Quantum Max Cut on a graph with 13 vertices and 24 edges, with weights

On 13 qubits, hᵢⱼ = (1 − SWAPᵢⱼ)/2 projects on a singlet. Bound the top eigenvalue λ of Σ w hᵢⱼ over the 24 edges:
w = 3 on 1–13, 2–3, 4–5, 6–7, 7–9, 12–13
w = 2 on 1–7, 3–4, 3–11, 4–8, 6–13, 8–10, 9–10, 10–11, 10–12
w = 1 on 1–2, 2–5, 2–13, 5–6, 5–7, 7–8, 8–9, 11–12, 11–13

Bounds are rounded outwards (lower ones down, upper ones up). Percentages come from the printed bounds, and the share of λ that the matching achieves is rounded down.

Any state's score bounds λ from below. A maximum cut, {1,3,5,6,8,9,11,12} | {2,4,7,10,13}, misses 2–13, 3–11, 5–6, 8–9, 11–12, and scores 39/2 as a product state. Singlets on the matching 1–13, 2–3, 4–5, 6–7, 9–10, 11–12 leave 1/4 on the other edges, and score 15 + 30/4 = 22.5.

From above, a star of d edges has Σh ≤ (d+1)/2, so the positive parts of 2⟨h⟩ − 1 form a fractional matching. Its dual, yᵢ + yⱼ ≥ w with y = 5/2 on {3,7,13}, 3/2 on {4,5,10} and 1/2 on {1,2,6,8,9,11,12}, gives λ ≤ (45 + 15.5)/2 = 30.25.

Squares of Hermitian operators are nonnegative, and expand by h² = h and {hᵢⱼ, hᵢₖ} = (hᵢⱼ + hᵢₖ − hⱼₖ)/2. Images are under (1 6)(2 5)(3 4)(7 13)(8 11)(9 12).
  (5 − 2(h₁,₂ + h₂,₅) − 3h₂,₃ − h₂,₁₃)² = 25 − 10(h₁,₂ + h₂,₅) − 13.5h₂,₃ − 5.5h₂,₁₃ − 3(h₁,₃ + h₃,₅) − 2h₁,₅ − (h₁,₁₃ + h₅,₁₃) − 1.5h₃,₁₃, weight 16, 2 images
  (6 − 4h₂,₃ − 2h₃,₄ − 3h₃,₁₁)² = 36 − 22h₂,₃ − 13h₃,₄ − 18h₃,₁₁ − 4h₂,₄ − 6h₂,₁₁ − 3h₄,₁₁, weight 5, 2 images
  (9 − 6h₂,₃ − 2h₃,₄ − 5h₃,₁₁)² = 81 − 51h₂,₃ − 21h₃,₄ − 45h₃,₁₁ − 6h₂,₄ − 15h₂,₁₁ − 5h₄,₁₁, weight 12, 2 images
  (9 − 3h₁,₇ − h₅,₇ − 4h₆,₇ − 2h₇,₈ − 5h₇,₉)² = 81 − 27h₁,₇ − 10(h₅,₇ + h₆,₉) − 34h₆,₇ − 19h₇,₈ − 40h₇,₉ − 1.5h₁,₅ − 6h₁,₆ − 3h₁,₈ − 7.5h₁,₉ − 2h₅,₆ − h₅,₈ − 2.5h₅,₉ − 4h₆,₈ − 5h₈,₉, weight 9, 2 images
  (9 − 3h₁,₇ − 4h₆,₇ − h₇,₈ − 5h₇,₉)² = 81 − 30h₁,₇ − 38h₆,₇ − 11h₇,₈ − 45h₇,₉ − 6h₁,₆ − 1.5h₁,₈ − 7.5h₁,₉ − 2h₆,₈ − 10h₆,₉ − 2.5h₈,₉, weight 13, 2 images
  (7 − 3(h₈,₁₀ + h₉,₁₀ + h₁₀,₁₁ + h₁₀,₁₂))² = 49 − 19.5(h₈,₁₀ + h₉,₁₀ + h₁₀,₁₁ + h₁₀,₁₂) − 4.5(h₈,₉ + h₈,₁₁ + h₈,₁₂ + h₉,₁₁ + h₉,₁₂ + h₁₁,₁₂), weight 26
  (3 − 2(h₁,₂ + h₁,₁₃ + h₂,₁₃))² = 9 − 6(h₁,₂ + h₁,₁₃ + h₂,₁₃), weight 23, 2 images
  (3 − 2(h₈,₉ + h₈,₁₀ + h₉,₁₀))² = 9 − 6(h₈,₉ + h₈,₁₀ + h₉,₁₀), weight 21, 2 images
The weighted sum is ≥ 0, with constant 2×16×25 + 2×5×36 + 2×12×81 + 2×9×81 + 2×13×81 + 26×49 + 2×23×9 + 2×21×9 = 8734. Dropping non-edges, each coefficient of −h should reach 316w:
  1–2, 5–6: 16×10 + 9×2 + 23×6 = 316
  1–7, 6–13: 9×27 + 13×30 = 633
  1–13, 6–7: 16×1 + 9×34 + 13×38 + 23×6 = 954
  2–3, 4–5: 16×13.5 + 5×22 + 12×51 = 938, short by 10 each
  2–5: 2×16×10 = 320
  2–13, 5–7: 16×5.5 + 9×10 + 23×6 = 316
  3–4: 2×5×13 + 2×12×21 = 634
  3–11, 4–8: 5×18 + 12×45 = 630, short by 2 each
  7–8, 11–13: 9×19 + 13×11 = 314, short by 2 each
  7–9, 12–13: 9×40 + 13×45 = 945, short by 3 each
  8–9, 11–12: 9×5 + 13×2.5 + 26×4.5 + 21×6 = 320.5
  8–10, 10–11: 26×19.5 + 21×6 = 633
  9–10, 10–12: 26×19.5 + 21×6 = 633
Since h ≤ 1, λ ≤ (8734 + 34)/316 < 27.7469.

Diagonalization certifies 25.8721 ≤ λ ≤ 25.8722. Measured from the lower end, the stars are 17% off and these squares 7.2%. At level k of a hierarchy, a semidefinite program finds the best sum of squares of degree-k polynomials in Paulis or swaps:
  Pauli level 1 (42 moments): λ ≤ 37.8302, 46% off
  swap level 1 (1137 moments, 0.7 s): λ ≤ 26.3037, 1.7% off
  Pauli level 2 (1137 moments, 1 s): λ ≤ 26.0721, 0.77% off

Uncertified ⟨h⟩ at swap level 1 (in brackets, the top eigenstate), for one edge of each symmetry class: 0.38 (0.22) on 1–2, 0.55 (0.55) on 1–7, 0.68 (0.69) on 1–13, 0.80 (0.90) on 2–3, 0.57 (0.45) on 2–5, 0.28 (0.32) on 2–13, 0.48 (0.46) on 3–4, 0.59 (0.45) on 3–11, 0.40 (0.45) on 7–8, 0.70 (0.69) on 7–9, 0.15 (0.04) on 8–9, 0.59 (0.62) on 8–10, 0.59 (0.58) on 9–10.

By the printed squares alone, the matching achieves 22.5/27.7469 ≥ 81.0% of λ.